Bounds on ground-state correlations in the spinless t–V model on the breathing kagome lattice at n = 1/2

Spinless fermions move on an infinite two-dimensional lattice with sites A, B and C in each cell. Each cell's bonds, with the far end's cell offset in brackets, are of two types:
  α (up triangles): A–B, A–C, B–C, with t = 1, V = 2
  β (down triangles): B–A(1,0), C–A(0,1), B–C(1,−1), with t = 0.7, V = 1.4
Each site has four bonds.

  H = Σ_bonds [−t T_ij + V q_i q_j],

with T_ij = c†_i c_j + h.c. and q_i = n_i − ½. There are n = 1/2 fermions per site, or 3/2 per cell, and e is the ground-state energy per site. What can be proved about ⟨q(B00) q(A10)⟩ and ⟨T(A00,B00)⟩ and about other local means, in any ground state averaged over the translations and point symmetries of H? Sites are named by position, so B10 is site B of cell (1,0).

Bounds and proved ranges are rounded outwards (lower ends down, upper ends up), and a tiny safety margin can shift even round values. Percentages and ratios come from the printed numbers.

The state's expectation values (moments) have the given density, and obey four more kinds of constraint. Minimizing and maximizing a mean over all symmetric moments that do so is a semidefinite program, whose dual certifies the range.

Positivity: ⟨O†O⟩ ≥ 0 for every O on one bond, and for all linear combinations of the following. Operators are taken from windows: those of radius 0 to 2, counted in bonds, around the sites A00 B00 C00 A01 B01 C01 hold 6, 15 and 30 sites. The largest supplies c_i. That of radius 1 supplies n_i; c†_i c_j; c_i c_j; q_i c_j. Here a pair i, j is a bond. Adjoints are included. Positivity is also imposed for all O on the sites A00 B00 C00 A01 B01 C01. These involve 661 moments and give e ≥ −0.9815.

Energy: a ground state lies below every trial state. Uncorrelated sites, filled at random, have energy 0. A Hartree–Fock state with about equal densities on all sites gives e ≤ −0.9009. Separate strips holding 8/9 of the bonds, in matrix-product states of bond dimension 50, give e ≤ −0.8879. So the moments' energy is held below −0.9009.

Stationarity: ⟨[H, O]⟩ = 0 for every number-conserving O. A search among O of low degree gave 16 independent equations with no new moments, raising the bound to −0.9788.

Stability: the state is a ground state of H − μN for some chemical potential μ, so ⟨O†[H − μN, O]⟩ ≥ 0. This is imposed for linear combinations of one-site operators from the window of radius 1. Since μ is unknown, they have to conserve N. For Hermitian O it is the sum rule ⟨[O, [H, O]]⟩ ≥ 0:
  O = q(B00) gives 2⟨T(A00,B00)⟩ + 1.4⟨T(B00,A10)⟩ ≥ 0.

The table has the proved ranges as constraints are added, and then as some are weakened again.
constraints | ⟨q(B00) q(A10)⟩ | ⟨T(A00,B00)⟩ | seconds
single bonds and energy | −0.250 to 0.250 | −0.650 to 1.000 | <0.1
positivity and energy | −0.093 to −0.009 | 0.302 to 0.500 | 3
+ stationarity | −0.093 to −0.011 | 0.321 to 0.494 | 3
+ stability | −0.093 to −0.011 | 0.321 to 0.494 | 3
no energy ceiling | −0.126 to 0.250 | −0.001 to 0.501 | 2
no energy ceiling and no stability | −0.126 to 0.250 | −0.501 to 0.501 | 2
For ⟨q(B00) q(A10)⟩, stationarity narrows the range by 2.4%. With no ceiling it is 4.6 times as wide. For ⟨T(A00,B00)⟩, stationarity narrows the range by 13%. With no ceiling it is 2.9 times as wide, and there stability cuts 50% of the range.

With all constraints, the proved ranges are these, beside uncertified values.
mean | bonds apart | proved range | best trial state
⟨T(A00,B00)⟩ | 1 | 0.321 to 0.494 | 0.463
⟨T(B00,A10)⟩ | 1 | 0.232 to 0.467 | 0.395
⟨T(A00,A01)⟩ | 2 | −0.225 to 0.075 | −0.155
⟨T(B00,A01)⟩ | 2 | −0.175 to 0.091 | −0.080
⟨q(B00) q(A10)⟩ | 1 | −0.093 to −0.011 | −0.039
⟨q(A00) q(B00)⟩ | 1 | −0.084 to −0.036 | −0.054
⟨q(A00) q(A01)⟩ | 2 | −0.076 to 0.110 | −0.006
⟨q(B00) q(A01)⟩ | 2 | −0.070 to 0.112 | −0.002

The energy itself is known to 8.6% of the 0.9009 gained over the uncorrelated sites: −0.9788 ≤ e ≤ −0.9009.